Ground-state energy in 12 dimensions of jellium with the softened repulsion 1/√(r² + 1)

Identical classical particles lie in 12 dimensions at mean density 1, with the pair energy v(r) = 1/√(r² + 1). A uniform neutralizing background removes the k = 0 Fourier component. Bound e₀, the infimum of the energy per particle e over all periodic configurations, with any cell and any number of particles in it.

Bounds are rounded outwards (lower ones down, upper ones up). Gaps come from the printed bounds.

The potential is a mixture of Gaussians, v = ∫ exp(−τr²) dμ with dμ = τ^(−1/2) exp(−τ) dτ/√π. Each is positive and has a positive transform, so it contributes at least the larger of 0 and [(π/τ)⁶ − 1]/2, before the background is subtracted. So split v at τ = π into the narrow part s and the wide part w, with ŵ(k) = ∫₀^π (π/τ)⁶ exp(−π²k²/τ) dμ. Poisson summation gives
e = b + ½ Σ n s(r) + ½ Σ m ŵ(k),
where n is the mean number of partners at distance r, m ≥ 0 is the Bragg intensity at |k| > 0 (1 for each reciprocal vector of a lattice), and transforms use exp(−2πik·x). Both sums are nonnegative, as in Onsager's argument, so e₀ ≥ b = [−ŝ(0) − w(0)]/2 ≈ (−0.00479409 − 0.98781112)/2, which rounds down to −0.4963027.

Crystals, with both sums taken over all shells and their tails bounded:
crystal | first two r (n) | ½ Σ n s | first two k (m) | ½ Σ m ŵ | e, at most
Coxeter–Todd | 1.52 (756), 1.861 (4032) | 0.00119 | 1.52 (756), 1.861 (4032) | 0.00653 | −0.48858
D₁₂⁺ | 1.414 (264), 1.732 (2048) | 0.00139 | 1.414 (264), 1.732 (2048) | 0.00946 | −0.48545
D₁₂* | 1.059 (24), 1.498 (264) | 0.002844 | 1.335 (264), 1.888 (7944) | 0.023523 | −0.46993
D₁₂ | 1.335 (264), 1.888 (7944) | 0.00246 | 1.059 (24), 1.498 (264) | 0.08396 | −0.40988
ℤ¹² | 1 (24), 1.414 (264) | 0.00469 | 1 (24), 1.414 (264) | 0.19501 | −0.29660

The sums can't both be small. For any radial Schwartz function g, Σ n g(r) − Σ m ĝ(k) = ĝ(0) − g(0), so g ≤ s and ĝ ≥ −ŵ give Cohn and Kumar's bound e₀ ≥ b + [ĝ(0) − g(0)]/2. One shell, the same in r and k, satisfies this identity for every cubic in x = πr² times e⁻ˣ if x² − 12x + 28 = 0 and n = m = eˣ/((1/3)x − 1). The larger root is x = 8.828, so r = 1.6764 and n = 3513. A cubic can thus gain at most (3513/2)(5.091×10⁻⁷ + 2.112×10⁻⁶), which rounds up to 0.00461. With x = πr² and y = πk², the transform takes x, x², x³ times e⁻ˣ to 6 − y, 42 − 14y + y², 336 − 168y + 24y² − y³ times e⁻ʸ. So
g = (−0.0123 − 0.00148x + 0.000968x² − (6.84×10⁻⁵)x³) e⁻ˣ has
ĝ = (−0.0035064 − 0.0005808y − 0.0006736y² + (6.84×10⁻⁵)y³) e⁻ʸ.
Interval arithmetic proves both inequalities for this pair, which gains 0.0043968: e₀ ≥ −0.4920.

Optimized polynomials, verified in the same way. Gaps are relative to the correlation energy, 0.4886, by which the upper bound undercuts the 0 of uncorrelated particles. The shells (uncertified) are the first with a weight over 0.001 in the relaxed optimum, the cheapest n, m ≥ 0 that obey Poisson's formula to that degree. No configuration need have them.
degree | r (n) | k (m) | lower bound | gap | seconds
3 | 1.676 (3513) | 1.676 (3513) | −0.49170 | 0.64% | 0.04
7 | 1.611 (1930), 2.229 (6.98×10⁴) | 1.611 (1930), 2.229 (6.98×10⁴) | −0.49046 | 0.38% | 0.06
11 | 1.595 (1646), 2.153 (3.92×10⁴) | 1.595 (1646), 2.153 (3.92×10⁴) | −0.49013 | 0.32% | 0.06
19 | 1.589 (1551), 2.123 (3.07×10⁴) | 1.589 (1551), 2.123 (3.07×10⁴) | −0.49001 | 0.29% | 0.09
31 | 1.588 (1540), 2.119 (2.97×10⁴) | 1.588 (1540), 2.119 (2.97×10⁴) | −0.49000 | 0.29% | 0.2
So −0.49000 ≤ e₀ ≤ −0.48858.

On the Coxeter–Todd crystal, the slack n (s − g)/2 or m (ŵ + ĝ)/2 of the last g is shared as 13.3% at r = 1.52, 22.1% at r = 1.861, 0.3% at r = 2.149, 27.9% at k = 1.52, 30.1% at k = 1.861, 0.4% at k = 2.149 and 5.9% farther out.